Weighted clusters for the spin-1/2 ring-exchange model on the square-octagon lattice with the short diagonals of its octagons, J = (0.2, 1, 0.4), K = 0.05

Spins 1/2 sit on the infinite square-octagon lattice with the short diagonals of its octagons. Its 2D cell has four sites (A1 to A4), and A4(1,0) is A4 shifted by (1,0) cells. Each cell's 14 bonds form three symmetry classes:
class 1, J₁ = 0.2: A1–A2, A1–A4(1,0), A2–A3, A3–A4(1,0) (making squares)
class 2, J₂ = 1: A1–A3(0,−1), A2–A4 (making dimers)
class 3, J₃ = 0.4: A1–A2(1,0), A1–A2(0,−1), A1–A4, A1–A4(1,−1), A2–A3(−1,0), A2–A3(0,−1), A3–A4, A3–A4(1,1) (short diagonals, making separate nets)
H = Σ J Sᵢ·Sⱼ + K Σ R counts each bond once, with K = 0.05 and ħ = 1. Each cell has a term R on the rings A1–A2–A1(0,1)–A4(1,0), A1–A2–A3–A2(1,0), A1–A4–A3–A4(1,0) and A2–A3(0,−1)–A4(1,0)–A3. It is the cyclic permutation of the four spins plus its inverse. Bound the ground-state energy per site, e.

Bounds are rounded outwards (lower ones down, upper ones up). Unless stated otherwise, gaps and percentages come from the printed numbers.

Let c₁, c₂, c₃ be the means of ⟨S·S⟩ over each class and r that of ⟨R⟩ over the rings. Then e = 0.2 c₁ + 0.5 c₂ + 0.8 c₃ + 0.05 r. One bond has S·S = −3/4, 1/4 at total spin 0, 1, with levels −0.15, 0.05 in class 1; −0.75, 0.25 in class 2; −0.3, 0.1 in class 3. R lies between −2 and 2. Term by term, e ≥ −0.15 − (1/2) × 0.75 − 2 × 0.3 − 0.1 = −1.2250.

Any state bounds e from above. These repeat a unit along the given cell vectors, perhaps with commuting or disjoint gates on top, so that interval arithmetic can evaluate them on the infinite lattice.
optimized unit | repeated by | e ≤
eight unentangled spins | (1,1) (1,−1) | −0.275 + 10⁻⁶
one 16-site cluster | (2,−2) (1,1) | −0.4005
one 16-site cluster joined by four 4-site gates | (2,−2) (1,1) | −0.4130

For Anderson's cluster bound, spread one cell's total couplings, 0.8 for c₁, 2 for c₂, 3.2 for c₃ and 0.2 for r, over the matching terms in a cluster, to make an operator W. Averaged over its symmetry copies, ⟨W⟩ = 4e in the ground state, so e ≥ λ/4 for its lowest eigenvalue λ. The weights can be tuned, and other terms added with weights that cancel over equivalent places, since neither changes that average. These are six of 50 clusters tried with tuned weights, each the best trade-off of bound and simplicity in its size range, except II, picked as a weaker contrast:
I, A1 with five of its seven neighbours and one further site: A1, A3(0,−1), A2(0,−1), A4(1,−1), A1(0,−1), A4, A2(1,0)
II, a class-1 square with four of its twelve neighbours: A1, A2, A3, A4(1,0), A4, A1(0,1), A2(1,0), A3(0,−1)
III, A1 with its seven neighbours and one further site: A1, A3(0,−1), A2(0,−1), A4(1,−1), A1(0,−1), A2, A4(1,0), A4, A2(1,0)
IV, A1 with its seven neighbours and three further sites: A1, A3(0,−1), A2, A4(1,0), A3, A1(0,1), A2(0,−1), A4(1,−1), A1(0,−1), A4, A2(1,0)
V, A1 with its seven neighbours and five further sites: A1, A3(0,−1), A2, A4(1,0), A3, A1(0,1), A2(0,−1), A4(1,−1), A1(0,−1), A4, A2(1,0), A4(0,−1), A2(1,−1)
VI, a class-2 bond with its eight neighbours and six further sites: A1, A3(0,−1), A2, A2(0,−1), A4(1,0), A4(1,−1), A3, A1(0,−1), A4, A2(1,0), A4(0,−1), A2(1,−1), A1(1,0), A1(−1,0), A3(1,−1), A3(−1,−1)

The table has certified lower bounds on e, with the number of free weights in brackets. The gap is from a row's best bound to the best trial state's energy, relative to 0.4255, that state's depth below the infinite-temperature energy 0.0125.
cluster | sites | bonds by class | equal weights | tuned weights | added pair terms | added four-site terms | gap | seconds
I | 7 | 4+1+4 | −0.5254 | −0.4621 (2) | −0.4591 (3) | none free | 11% | <0.1
II | 8 | 4+4+8 | −0.5171 | none free | none free | none free | 24% | 0.1
III | 9 | 6+3+6 | −0.5678 | −0.4498 (5) | −0.4478 (8) | −0.4463 (19) | 7.8% | 0.4
IV | 11 | 8+4+10 | −0.5139 | −0.4477 (12) | −0.4434 (21) | −0.4428 (145) | 7.0% | 37
V | 13 | 8+6+14 | −0.4824 | −0.4441 (16) | −0.4428 (32) | not run | 7.0% | 9
VI | 16 | 12+7+20 | −0.4715 | −0.4416 (9) | −0.4378 (19) | not run | 5.8% | 27
On VI, tuned weights close 51% of the gap from −0.4715 and added pair terms 6.5%. The 7 sites of I beat the 8 of II by 0.058.

Number the sites of VI from 1 to 16. Each row's terms share its weight evenly.
for | terms | equal weight | mean in a ground state of that W | tuned weight
c₁ | 1–3, 1–5, 2–4, 2–6 | 4/15 | 0.199 | 0.55
c₁ | 3–7, 4–8, 5–7, 6–8 | 4/15 | 0.190 | −0.06
c₁ | 9–14, 10–13, 11–16, 12–15 | 4/15 | 0.180 | 0.31
c₂ | 1–2 | 2/7 | −0.359 | 1.49
c₂ | 3–9, 4–11, 5–10, 6–12 | 8/7 | −0.453 | 0.48
c₂ | 13–15, 14–16 | 4/7 | −0.587 | 0.03
c₃ | 1–4, 1–6, 2–3, 2–5 | 0.64 | −0.330 | 0.91
c₃ | 1–9, 1–10, 2–11, 2–12 | 0.64 | −0.265 | 1.74
c₃ | 3–14, 4–16, 5–13, 6–15 | 0.64 | −0.304 | 0.11
c₃ | 7–9, 7–10, 8–11, 8–12 | 0.64 | −0.399 | 0.16
c₃ | 9–16, 10–15, 11–14, 12–13 | 0.64 | −0.224 | 0.28
r | 1–3–7–10, 1–9–7–5, 8–4–2–12, 8–11–2–6 | 2/15 | −0.500 | 0.02
r | 3–2–5–7, 8–4–1–6 | 1/15 | −0.625 | 0.18
Equal weights let c₃ be −0.399 on 7–9 but −0.224 on the equivalent 9–16. Tuning gives these two terms the weights 0.040 and 0.070, and both means become −0.256 in a mixture of the tuned W's lowest states. For total Sᶻ = 0, 1, 2, 3, 4, W's lowest levels are −1.7663, −1.7631, −1.7574, −1.7453, −1.6200, and no other sector goes below the least of them. With these rounded weights, interval Cholesky factorization proves W ≥ −1.7664, so e ≥ −0.4416.

That optimum still tells apart operators that the lattice makes equivalent. Added terms equalize the sets (a), (b) and (c) in turn, each the best of up to four tried, using four of the ten further free weights.
set | added terms | mean just before its turn | weight
(a) | S·S on 1–15, 1–16, 2–13, 2–14 | 0.124 | 0.22
(a) | S·S on 3–11, 4–9, 5–12, 6–10 | 0.195 | −0.22
(b) | S·S on 1–8, 2–7 | −0.134 | 0.22
(b) | S·S on 3–10, 4–12, 5–9, 6–11 | −0.160 | −0.22
(c) | S·S on 1–13, 1–14, 2–15, 2–16 | −0.139 | 0.37
(c) | S·S on 3–4, 5–6 | −0.147 | −0.18
(c) | S·S on 9–11, 10–12 | −0.149 | −0.19
The 13 earlier weights are now 0.58, −0.09, 0.31, 1.62, 0.34, 0.04, 1.67, 1.47, 0.12, −0.21, 0.15, 0.16, 0.04. With this rounding, W ≥ −1.7535, so e ≥ −0.4384, a gain of 0.0032. With unrounded weights, the three steps bring 77.6%, 10.6% and 11.8% of the gain. The table's −0.4378 comes from a separate certificate, with all 19 free weights tuned to seven decimals.

The best lower bound is the table's entry for VI with added pair terms, whose certificate isn't printed. So −0.4378 ≤ e ≤ −0.4130, which is 0.1380 to 0.1628 below the unentangled state's −0.275. Diagonalizing 16 sites with periods (2,0) (0,2) gives an uncertified −0.4340.
uncertified mean | optimum of cluster VI | best trial state | difference × coefficient in e
c₁ | 0.1875 | 0.1596 | −0.0056
c₂ | −0.5320 | −0.5540 | −0.0110
c₃ | −0.2466 | −0.2034 | 0.0346
r | −0.2382 | −0.1042 | 0.0067
The last column adds up to 0.0247, which differs from cluster VI's gap of 0.0248 owing to rounding.

Retuning cluster V, without added terms, at other values of K gives these bounds, beside its uncertified means:
K | e ≥ | c₁ | c₂ | c₃ | r
−0.55 | −0.9091 | −0.08 | −0.32 | −0.08 | 1.21
−0.35 | −0.6754 | −0.07 | −0.41 | −0.08 | 1.11
−0.15 | −0.4792 | 0.03 | −0.62 | −0.09 | 0.72
0.25 | −0.5642 | 0.005 | −0.30 | −0.23 | −0.95
0.45 | −0.7868 | −0.16 | −0.20 | −0.14 | −1.21
0.85 | −1.2894 | −0.22 | −0.15 | −0.11 | −1.28
Used as a trial state at another K, the original ground state has energy e + (r)(K − 0.05), which can't be below that row's bound. Since e ≤ −0.4130, K = 0.25 gives r ≥ (−0.5642 + 0.4130)/0.2 ≥ −0.756 and K = −0.15 gives r ≤ (−0.4792 + 0.4130)/(−0.2) ≤ 0.331.